Weighted clusters for the spin-1 Heisenberg model on the J₁–J₂ kagome lattice, J = (1, 0.3)

Spins 1 sit on the infinite J₁–J₂ kagome lattice. Its 2D cell has three sites (A1 to A3), and A2(1,−1) is A2 shifted by (1,−1) cells. Each cell's twelve bonds form two symmetry classes:
class 1, J₁ = 1: A1–A2, A1–A2(1,−1), A1–A3, A1–A3(0,−1), A2–A3, A2–A3(−1,0) (first neighbours, making a connected net)
class 2, J₂ = 0.3: A1–A2(1,0), A1–A2(0,−1), A1–A3(−1,0), A1–A3(1,−1), A2–A3(0,−1), A2–A3(−1,1) (second neighbours, making separate nets)
H = Σ J Sᵢ·Sⱼ counts each bond once, with ħ = 1. Bound the ground-state energy per site, e.

Bounds are rounded outwards (lower ones down, upper ones up). Unless stated otherwise, gaps and percentages come from the printed numbers.

Let c₁, c₂ be the means of ⟨S·S⟩ over each class. Then e = 2c₁ + 0.6 c₂. Adding angular momenta shows 2c₁ + c₂ ≥ −3 on a triangle (A1, A3, A2(1,0)) and 3c₁ ≥ −3 on a triangle (A1, A2, A3). Multiplying by 0.6 and 4/15 and summing gives e ≥ −2.6000.

Any state bounds e from above. These repeat a unit along the given cell vectors, perhaps with commuting or disjoint gates on top, so that interval arithmetic can evaluate them on the infinite lattice.
optimized unit | repeated by | e ≤
three unentangled spins | (1,0) (0,1) | −1.3 + 10⁻⁶
three spins with 12 commuting gates exp(−iθSᶻSᶻ), one a bond, in local axes | (1,0) (0,1) | −1.5155
one 10-site and one 8-site cluster | (3,−3) (1,1) | −1.4720
one 10-site and one 8-site cluster joined by five 3-site gates | (2,−2) (1,2) | −1.5450

For Anderson's cluster bound, spread one cell's total couplings, 6 for c₁ and 1.8 for c₂, over the matching terms in a cluster, to make an operator W. Averaged over its symmetry copies, ⟨W⟩ = 3e in the ground state, so e ≥ λ/3 for its lowest eigenvalue λ. The weights can be tuned, and other terms added with weights that cancel over equivalent places, since neither changes that average. These are six of 46 clusters tried with tuned weights, each the best trade-off of bound and simplicity in its size range, except III, picked as a weaker contrast:
I, A1 with three of its eight neighbours: A1, A2, A3(0,−1), A2(1,−1)
II, a class-1 bond with three of its eleven neighbours: A1, A2, A3, A3(−1,0), A3(0,−1)
III, a class-2 triangle with three of its 15 neighbours: A1, A2(1,0), A3(1,−1), A3, A1(1,0), A2(1,−1)
IV, a triangle with four of its 13 neighbours: A1, A3, A2(1,0), A2, A1(0,1), A1(1,0), A2(1,−1)
V, A1 with seven of its eight neighbours: A1, A2, A3(0,−1), A2(1,−1), A3, A2(0,−1), A3(−1,0), A2(1,0)
VI, A1 with its eight neighbours: A1, A2, A3, A3(0,−1), A2(1,−1), A2(1,0), A2(0,−1), A3(−1,0), A3(1,−1)

The table has certified lower bounds on e, with the number of free weights in brackets. The gap is from a row's best bound to the best trial state's energy, relative to that energy's magnitude, 1.5450.
cluster | sites | bonds by class | equal weights | tuned weights | added pair terms | added four-site terms | gap | seconds
I | 4 | 4+1 | −2.6539 | −2.1444 (3) | −2.0361 (6) | none free | 32% | <0.1
II | 5 | 5+2 | −2.5485 | −1.9525 (2) | −1.8530 (4) | none free | 20% | 0.1
III | 6 | 6+6 | −2.4093 | none free | none free | none free | 56% | <0.1
IV | 7 | 8+5 | −2.1981 | −1.7717 (6) | −1.7622 (14) | −1.7517 (24) | 13% | 0.8
V | 8 | 9+6 | −2.2013 | −1.7351 (13) | −1.7259 (42) | −1.7055 (154) | 10% | 44
VI | 9 | 10+8 | −2.2615 | −1.7091 (4) | −1.7036 (10) | not run | 10% | 2
On VI, tuned weights close 77% of the gap from −2.2615 and added pair terms 0.77%. The 5 sites of II beat the 6 of III by 0.5563.

Number the sites of VI from 1 to 9. Each row's terms share its weight evenly.
for | terms | equal weight | mean in a ground state of that W | tuned weight
c₁ | 1–2, 1–3, 1–4, 1–5 | 2.4 | −0.470 | 4.1
c₁ | 2–3, 4–5 | 1.2 | −0.989 | 0.9
c₁ | 2–8, 3–6, 4–7, 5–9 | 2.4 | −1.474 | 1
c₂ | 1–6, 1–7, 1–8, 1–9 | 0.9 | −0.030 | 1.4
c₂ | 2–4, 3–5 | 0.45 | −0.746 | 0.4
c₂ | 6–9, 7–8 | 0.45 | −1.264 | 0
Equal weights let c₁ be −1.474 on 2–8 but −0.470 on the equivalent 1–2. Tuning gives these two terms the weights 0.25 and 1.0, and both means become −0.709 in a mixture of the tuned W's lowest states. For total Sᶻ = 1, 2, 3, 4, 5, W's lowest levels are −5.1288, −5.1288, −5.1288, −5.1086, −4.9849, and no other sector goes below the least of them. With these rounded weights, interval Cholesky factorization proves W ≥ −5.1288, so e ≥ −1.7096. The table's −1.7091 comes from a separate certificate, with the weights tuned to seven decimals.

That optimum still tells apart operators that the lattice makes equivalent. Added terms equalize the sets (a), (b) and (c) in turn, each the best of up to four tried, using five of the six further free weights.
set | added terms | mean just before its turn | weight
(a) | S·S on 2–5, 3–4 | 0.899 | −0.41
(a) | S·S on 2–6, 3–8, 4–9, 5–7 | 0.942 | 0.41
(b) | (S·S)² on 1–2, 1–3, 1–4, 1–5 | 1.565 | 0.05
(b) | (S·S)² on 2–3, 4–5 | 1.585 | 0.05
(b) | (S·S)² on 2–8, 3–6, 4–7, 5–9 | 1.496 | −0.1
(c) | (S·S)² on 1–6, 1–7, 1–8, 1–9 | 1.541 | 0.04
(c) | (S·S)² on 2–4, 3–5 | 1.538 | 0.01
(c) | (S·S)² on 6–9, 7–8 | 1.466 | −0.05
The six earlier weights are now 3.99, 0.99, 1.02, 1.61, 0.21, −0.02. With this rounding, W ≥ −5.1141, so e ≥ −1.7047, a gain of 0.0049. With unrounded weights, the three steps bring 51.2%, 35.5% and 13.3% of the gain. The table's −1.7036 comes from a separate certificate, with all ten free weights tuned to seven decimals.

The best lower bound is the table's entry for VI with added pair terms, whose certificate isn't printed. So −1.7036 ≤ e ≤ −1.5450, which is 0.2450 to 0.4036 below the unentangled state's −1.3. Diagonalizing 12 sites with periods (2,0) (0,2) gives an uncertified −1.6838.
uncertified mean | optimum of cluster VI | best trial state | difference × coefficient in e
c₁ | −0.7038 | −0.6487 | 0.1102
c₂ | −0.4931 | −0.4127 | 0.0482
The last column adds up to 0.1584, which differs from cluster VI's gap of 0.1586 owing to rounding.

Retuning cluster V, without added terms, at other values of J₂ gives these bounds, beside its uncertified means:
J₂ | e ≥ | c₁ | c₂
−0.3 | −2.0584 | −0.76 | 0.89
−0.1 | −1.7270 | −0.79 | 0.74
0.1 | −1.5781 | −0.77 | −0.16
0.5 | −1.9709 | −0.67 | −0.64
0.7 | −2.2399 | −0.63 | −0.70
1.1 | −2.8323 | −0.56 | −0.77
Used as a trial state at another J₂, the original ground state has energy e + (2c₂)(J₂ − 0.3), which can't be below that row's bound. Since e ≤ −1.5450, J₂ = 1.1 gives c₂ ≥ (−2.8323 + 1.5450)/1.6 ≥ −0.805 and J₂ = 0.1 gives c₂ ≤ (−1.5781 + 1.5450)/(−0.4) ≤ 0.083.